Magnetization steps of spins 1/2 and 3/2 on a square bipyramid

Sites 1, 2, 3, 4 have spin s = 3/2; sites 5, 6 have spin s = 1/2. H = Σ J Sᵢ·Sⱼ over 12 bonds:
J = 3 on 1–5, 1–6, 2–5, 2–6
J = 1 on 1–2, 1–4, 2–3, 3–4, 3–5, 3–6, 4–5, 4–6
Bound the lowest energy E(S) of each total spin. With M the total Sᶻ, which M are provably the ground state's in H − hM?

Bounds on E(S) are rounded outwards (lower ones down, upper ones up), and the largest ε is rounded up. Gaps, steps and percentages come from the printed numbers.

The polarized state has E(7) = 8×2.25 + 4×0.75 = 21. A magnon Σ uᵢS⁻ᵢ lowers this by ε if εuᵢ = Σⱼ J sⱼ(uᵢ − uⱼ). Here Σⱼ J sⱼ is 6 on {1,2}, 4 on {3,4} and 12 on {5,6}, which leads to ε(ε − 12)(ε² − 13ε + 39)(ε² − 19ε + 63) = 0. The largest ε is the top root of ε² − 19ε + 63, just under 14.7202. With each spin split into 2s spins 1/2, magnons are bosons whose hard cores and SᶻSᶻ repulsion (J > 0) only raise the energy, so E(7 − k) ≥ 21 − 14.7202k, and ε is the saturation field.

For S = 5, split H − 7.4M into solvable pieces, whose minima add up to a lower bound. S(A) sums the spins on the sites A, and a ⊗ b → c gives the sizes of two spins and of their sum. M′ is a piece's own M:
  0.8 S₃·S₄ − 2.4M′ is least at 3/2 ⊗ 3/2 → 2: 0.8×(−0.75) − 2.4×2 = −5.4
  0.25 S(1,2,5)² − 1.25M′ is least at spin 3/2: 0.25×3.75 − 1.25×(3/2) = −0.9375; likewise S(1,2,6)²
  0.25 S(1,4,5)² − 1.25M′ is least at spin 3/2: 0.25×3.75 − 1.25×(3/2) = −0.9375; likewise S(1,4,6)², S(2,3,5)² and S(2,3,6)²
  0.05 S(3,4,5)² − 0.35M′ is least at spin 5/2: 0.05×8.75 − 0.35×(5/2) = −0.4375; likewise S(3,4,6)²
  1.8 S(1,2)·S(5,6) − 1.5M′ is least at 3 ⊗ 1 → 2: 1.8×(−4) − 1.5×2 = −10.2
  0.2 S(5,6)·S(1,3,4) − 0.9M′ is least at 1 ⊗ 9/2 → 7/2: 0.2×(−5.5) − 0.9×(7/2) = −4.25; likewise S(5,6)·S(2,3,4)
Bonds in several pieces get their full J: 2×0.5 = 1 on 1–2, 1–4; 1.8 + 2×0.5 + 0.2 = 3 on 1–5; 0.8 + 2×0.1 = 1 on 3–4; 0.5 + 2×0.2 + 0.1 = 1 on 3–5 (and bonds equivalent by symmetry). The pieces' fields total 1.5 + 4×1.25 + 0.9 = 7.4 on 1, 2; 2.4 + 2×1.25 + 2×0.9 + 2×0.35 = 7.4 on 3, 4; 1.5 + 3×1.25 + 2×0.9 + 0.35 = 7.4 on 5, 6. Subtract the squares' s(s+1) terms, 13.2. The sum is −5.4 − 2×0.9375 − 4×0.9375 − 2×0.4375 − 10.2 − 2×4.25 − 13.2 = −43.8, so at M = S, E(S) ≥ −43.8 + 7.4S.

A moment bound minimizes ⟨H⟩ requiring only ⟨O†O⟩ ≥ 0 for spin polynomials O of a given degree (at degree 3, scalars and vectors on connected sites), and that S² acts as S(S+1) in the moments used. From degree 2 it also uses two facts about a sector's lowest state: ⟨[H, Sᵢ·Sⱼ×Sₖ]⟩ = 0, and ⟨[O, [H, O]]⟩ ≥ 0 for O = Σ c Sᵢ·Sⱼ. At S = 5 the sizes are 7 (<0.1 s), 42 (<0.1 s) and 154 (0.9 s) moments. Certified bounds on E(S), with the pieces retuned for each S:
S | multiplets | magnons ≥ | pieces ≥ | degree 1 ≥ | degree 2 ≥ | degree 3 ≥ | trial ≤
6 | 5 | 6.279 | 6.000 | −6.416 | 6.274 | 6.279 | 6.280
5 | 13 | −8.441 | −6.800 | −14.335 | −5.667 | −5.664 | −5.663
4 | 25 | −23.161 | −12.000 | −18.206 | −10.043 | −9.984 | −9.983
3 | 37 | −37.881 | −17.000 | −21.014 | −13.364 | −13.269 | −13.267
2 | 41 | −52.601 | −20.000 | −22.744 | −15.634 | −15.515 | −15.513
1 | 33 | −67.322 | −23.000 | −23.365 | −16.843 | −16.723 | −16.722
0 | 13 | −82.042 | −23.000 | −22.316 | −17.007 | −16.960 | −16.959

Relative to the spectrum's width, about 21 + 16.959 = 37.959, the worst gaps to the trial energies are 171% for magnons (at S = 0), 17% for pieces (at S = 1), 33% for degree 1 (at S = 6), 0.32% for degree 2 (at S = 1) and mere rounding for degree 3.

M = S is lowest wherever its trial energy − hS is below the lower bound − hS′ of every other spin S′. That proves these steps below saturation:
  M = 0 between h = 0 and −16.723 + 16.959 = 0.236
  M = 1 between h = −16.722 + 16.96 = 0.238 and −15.515 + 16.722 = 1.207
  M = 2 between h = −15.513 + 16.723 = 1.21 and −13.269 + 15.513 = 2.244
  M = 3 between h = −13.267 + 15.515 = 2.248 and −9.984 + 13.267 = 3.283
  M = 4 between h = −9.983 + 13.269 = 3.286 and −5.664 + 9.983 = 4.319
  M = 5 between h = −5.663 + 9.984 = 4.321 and 6.279 + 5.663 = 11.942
  M = 6 between h = 6.28 + 5.664 = 11.944 and 21 − 6.28 = 14.72
The widest of these, at 5/7 of the full M, spans 52% of the saturation field.